Frustrating spins 1/2 on a 10-site fragment of the kagome lattice

All 10 sites have spin s = 1/2. H = Σ J Sᵢ·Sⱼ over 13 bonds:
J = 1 on 1–3, 2–3, 3–6, 4–5, 5–6, 5–7, 6–8, 8–9, 8–10
J = x on 1–2, 3–5, 4–7, 9–10
As x rises from 0, bound the first point x* at which the ground state's total spin changes.

Bounds are rounded outwards (lower ones down, upper ones up), and the intercepts and slopes of the states' lines are rounded up. Percentages come from the printed bounds.

Write H = A + xB. For x ≤ 0, Lieb–Mattis applies to the sublattices {1,2,4,6,7,9,10} and {3,5,8}, of spins 7×1/2 = 7/2 and 3×1/2 = 3/2, so S = 2. Let E be the lowest energy with S = 2, and F that of the other 5 sectors. Certified diagonalization (<0.1 s) gives, at x = 0:
S | multiplets | energy ≥ | slope ⟨B⟩ ≤
0 | 42 | −3.118 | 0.714
1 | 90 | −3.469 | 0.751
2 | 75 | −3.635 | 0.866
3 | 35 | −1.991 | 0.973
4 | 9 | −0.251 | 1.001
5 | 1 | 2.249 | 1.001

Split B into solvable pieces:
  S₁·S₂ ≥ −(1/2)×(1/2 + 1) = −0.75; likewise S₄·S₇
  S₃·S₅ ≥ −(1/2)×(1/2 + 1) = −0.75
  S₉·S₁₀ ≥ −(1/2)×(1/2 + 1) = −0.75
So B ≥ −2×0.75 − 0.75 − 0.75 = −3. By Weyl, F ≥ −3.469 − 3x while E's state at x = 0 gives E ≤ −3.634 + 0.866x, so x* ≥ 0.165/3.866 ≥ 0.0426.

E and F are concave, so they lie above their chords and below their states' lines ⟨A⟩ + x⟨B⟩. The spin holds while one of E's lines is under F's chords, and has changed once one of F's lines is under E's chords. A coarse scan first finds the spin changed at x = 1, so start there.
x = 1: E ≥ −2.833 with line −3.552 + 0.72x, and F ≥ −3.751 (S = 0) with line −0.749 − 2.999x.
  −3.634 + 0.866x minus F's chord is −0.165 at 0 and 0.983 at 1, so x* ≥ 1×0.165/1.148 ≥ 0.14.
  −0.749 − 2.999x minus E's chord is 2.886 at 0 and −0.915 at 1, so x* ≤ 1×2.886/3.801 ≤ 0.76.
x = 0.5: E ≥ −3.216 with line −3.619 + 0.808x, and F ≥ −3.113 (S = 1) with line −3.448 + 0.672x.
  [0, 0.5] is safe: at worst, at 0.5, −3.215 < −3.113.
  −3.619 + 0.808x minus F's chord is −0.102 at 0.5 and 0.94 at 1, so x* ≥ 0.5 + 0.5×0.102/1.042 ≥ 0.54.
x = 0.7: E ≥ −3.058 with line −3.6 + 0.777x, and F ≥ −3.142 (S = 0) with line −2.867 − 0.391x.
  −3.619 + 0.808x minus F's chord is −0.102 at 0.5 and 0.0886 at 0.7, so x* ≥ 0.5 + 0.2×0.102/0.1906 ≥ 0.607.
  −2.867 − 0.391x minus E's chord is 0.1535 at 0.5 and −0.0827 at 0.7, so x* ≤ 0.5 + 0.2×0.1535/0.2362 ≤ 0.630.
x = 0.62: E ≥ −3.1198 with line −3.6091 + 0.7894x, and F ≥ −3.1108 (S = 0) with line −2.8768 − 0.3772x.
  [0.5, 0.62] is safe: at worst, at 0.62, −3.119 < −3.111.
  −3.6091 + 0.7894x minus F's chord is −0.008872 at 0.62 and 0.08548 at 0.7, so x* ≥ 0.62 + 0.08×0.008872/0.094352 ≥ 0.6275.
  −2.8768 − 0.3772x minus E's chord is 0.009136 at 0.62 and −0.08284 at 0.7, so x* ≤ 0.62 + 0.08×0.009136/0.091976 ≤ 0.6280.

So 0.6275 ≤ x* ≤ 0.6280. The width is 0.080% of the lower end, and Weyl's bound reached 6.8% of that end. To first order in x, S = 1 would cross at (−3.469 + 3.635)/(0.866 − 0.751) ≈ 1.44. Classical spins start to cant near 0.500. Further diagonalization finds a ground state with S = 0 at x = 0.63, 1, 1.5, 2, 3, 5 and 10.